Consistent marginals for the spin-3/2 Ising chain with a field along z

Each site n ∈ ℤ has a spin Sₙ of length 3/2 (ħ = 1), and

H = Σₙ [SˣₙSˣₙ₊₁ − 1.5 Sᶻₙ].

Bound the ground-state energy per site, e, by requiring a cluster's density matrix to look translation invariant.

Gaps and percentages come from the printed, rounded numbers, unless stated otherwise.

On S₁S₂S₃, sharing each term equally among its copies gives

K = (1/2) (Sˣ₁Sˣ₂ + Sˣ₂Sˣ₃) − (1/2) (Sᶻ₁ + Sᶻ₂ + Sᶻ₃),

whose translates add up to H. The sectors of K begin at −2.867502 for even parity of the number of steps down from all spins up and −2.852 for odd. So e ≥ −2.8676 (bounds are verified and rounded outwards). Averaged over translations, the true state has the same reduced density matrix (marginal) on S₁S₂ and S₂S₃, and minimizing ⟨K⟩ under that condition raises the bound to −2.8284. To see what matters, each row below requires one more operator to have the same mean on all its copies in the cluster. Each was picked for its gain and simplicity, from up to 13 tried at that step.

operator | copies' means in the previous optimal density matrix | e ≥ | part of the full gain so far | lost if only this row is dropped (from unrounded values)
Sᶻₙ | 0.93, 0.65, 0.93 | −2.8306 | 94% | 9%
(Sˣₙ)² | 1.813, 1.799, 1.813 | −2.8295 | 97% | 5%
(Sᶻₙ)² | 1.205, 1.221, 1.205 | −2.8285 | 99.7% | 3%

The multipliers of these conditions add terms that cancel between translates. Rounded, they give the certificate

K′ = 0.5 Sˣ₁Sˣ₂ + 0.5 Sˣ₂Sˣ₃ − 0.1 Sᶻ₁ − 1.3 Sᶻ₂ − 0.1 Sᶻ₃ + 0.2 (Sˣ₁)² − 0.4 (Sˣ₂)² + 0.2 (Sˣ₃)² − 0.05 (Sᶻ₁)² + 0.1 (Sᶻ₂)² − 0.05 (Sᶻ₃)².

The sectors of K′ begin at −2.828601 for even parity and −2.819 for odd. So e ≥ −2.82861. The last row's −2.8285 uses the multipliers before rounding, and the full −2.8284 uses all the conditions, in separate certificates.

On S₁…S₄, equal shares give −2.8673, and equal marginals on S₁S₂S₃ and S₂S₃S₄ give −2.8220.

operator | copies' means in the previous optimal density matrix | e ≥ | part of the full gain so far | lost if only this row is dropped (from unrounded values)
Sᶻₙ | 0.98, 0.65, 0.65, 0.98 | −2.8242 | 95% | 11%
SˣₙSˣₙ₊₁ | −1.644, −1.630, −1.644 | −2.8233 | 97% | 3%
SʸₙSʸₙ₊₁ | 0.078, 0.091, 0.078 | −2.8224 | 99% | 2%

Rounded, the multipliers of these conditions give

K″ = 0.08 Sˣ₁Sˣ₂ + 0.84 Sˣ₂Sˣ₃ + 0.08 Sˣ₃Sˣ₄ − 0.06 Sᶻ₁ − 0.69 Sᶻ₂ − 0.69 Sᶻ₃ − 0.06 Sᶻ₄ − 0.06 Sʸ₁Sʸ₂ + 0.12 Sʸ₂Sʸ₃ − 0.06 Sʸ₃Sʸ₄.

The sectors of K″ begin at −2.8225 for even parity and −2.820 for odd. So e ≥ −2.8225. The last row's −2.8224 uses the multipliers before rounding, and the full −2.8220 uses all the conditions, in separate certificates.

Matrix-product states of bond dimension χ give e ≤ −2.8199 (χ = 2) and −2.8200 (χ = 4 to 32). The best product state found has −2.81250, so the correlation energy is about 0.00750. The table's three lower bounds impose no condition, equal means for the terms of H, and equal marginals. The gap from the third to −2.8200 is given relative to the correlation energy.

cluster | states | no condition | terms of H | marginals | gap | time
S₁S₂ | 16 | −2.867 | −2.867 | −2.867 | 627% | 0.02 s
S₁S₂S₃ | 64 | −2.8676 | −2.8306 | −2.8284 | 112% | 0.04 s
S₁…S₄ | 256 | −2.8673 | −2.8233 | −2.8220 | 27% | 0.6 s

Hence −2.8220 ≤ e ≤ −2.8200. The lower bound comes from the marginals on S₁…S₄, by a separate certificate that is not printed. On S₁…S₄, operators outside H close 39% of the gap left at −2.8233.

uncertified mean | optimum on 3 spins | on 4 | trial state
SˣₙSˣₙ₊₁ | −1.613 | −1.647 | −1.663
Sᶻₙ | 0.810 | 0.784 | 0.771
(Sˣₙ)² | 1.811 | 1.838 | 1.850
(Sᶻₙ)² | 1.215 | 1.173 | 1.154

The optimum has entropy under 0.01 bits on S₁S₂S₃ but 1.02 on S₁S₂, a drop that no translation-invariant state can have. On S₁…S₄ the drop is 1.0 bits.

With coefficient g on O = Sᶻₙ, equal marginals within S₁S₂S₃ and freshly optimized trial states with χ ≤ 16 give:

g | e ≥ | e ≤ | product state | gap | ⟨O⟩ at the optimum | in the trial state
−0.375 | −2.285185 | −2.285183 | −2.285156 | too little correlation energy | 0.188 | 0.188
−0.75 | −2.391110 | −2.391069 | −2.390625 | 9.2% | 0.378 | 0.377
−1.5 | −2.8284 | −2.8200 | −2.81250 | 112% | 0.810 | 0.771
−2.25 | −3.624 | −3.566 | −3.516 | 116% | 1.268 | 1.280
−3 | −4.645 | −4.613 | −4.500 | 28% | 1.419 | 1.445